Extinction rate of a population with infection, one-way infection, gap filling and triplet annihilation

Each site of an infinite chain is empty (0) or holds a particle (1). Strings of adjacent sites change as follows:
1 → 0 at rate 1
10 → 11 and 01 → 11 at rate 0.75 each
10 → 11 at rate 1
101 → 111 at rate 2
111 → 000 at rate 2
Bound the gap α above the empty state: the supremum of the rates at which the mean particle number decays exponentially from every finite start.

Bounds are rounded outwards (lower ones down, upper ones up). The percentage width comes from the printed bounds.

Let [w] count the occurrences of a pattern w, with * for any site, and let a prime denote the expected rate of change. Empty sites can be eliminated, as in [10] = [1] − [11]. Then
[1]′ = 1.5[1] − 2.5[11] + 2[1*1] − 8[111]
[11]′ = 2.5[1] − 4.5[11] + 6.5[1*1] − 10.5[111] − 4[1111]

Lower bounds. These equations need not close. It is enough to find a combination F, at least a multiple of the particle number, with F′ ≤ −γF in every finite configuration; then α ≥ γ.
- F = [1] has F′ = 1.5[1] − 2.5[11] + 2[1*1] − 8[111]. On the configurations 1, 11, 101, 111, 1001, 1011, 1101, 1111, −F′/F is −1.50, −0.25, −2.50, 2.17, −1.50, −1.33, −1.33, 3.38. In general −F′ + 3.5F = 4.5[11] + 2[001] + 6[111] ≥ 0, which does not show decay.
- F = 10[1] − 7[11] = 3[1] + 7[01] has F′ = −2.5[1] + 6.5[11] − 25.5[1*1] − 6.5[111] + 28[1111]. On the configurations 1, 11, 101, 111, 1001, 1011, 1101, 1111, −F′/F is 0.25, −0.12, 1.53, 1.66, 0.25, 1.15, 1.15, 1.39. In general −F′ + 0.12F = 0.03[1] + 3.67[010] + 25.5[101] + 0.33[111] + 28[0111] ≥ 0, which does not show decay.

Upper bounds. Ending the process once its particles span more than 3 sites only speeds the decay. The shapes 1, 11, 101, 111 then have the generator G = [[−3.5,2.5,0,0], [2,−4.5,0,2.5], [2,0,−9,4.5], [0,2,1,−7.5]]. The vector f = (28, 25, 13, 10) has −Gf = (35.5, 31.5, 16, 12) ≤ 1.27f, so α ≤ 1.27. Widths 2, 4, 6, 9, 12 with f optimized give 1.71, 0.897, 0.711, 0.648, 0.6332 (the last in 4 s).

An F with F′ ≥ −γF likewise gives α ≤ γ. Linear programs over the patterns up to each length, verified in integers, give:
length | α ≥ | α ≤ | seconds
1 | fails (≈ −3.5) | 7.00 | 0.2
2 | fails (≈ −0.11) | 2.78 | 0.2
3 | 0.0317 | 2.05 | 0.2
4 | 0.488 | 1.60 | 0.3
5 | 0.578 | 0.987 | 0.4
6 | 0.612 | 0.812 | 0.7
8 | 0.6269 | 0.676 | 10

So 0.6269 ≤ α ≤ 0.6332, a width of 0.99% of the upper bound. Of the lengths tried, 3 is the first to prove exponential extinction.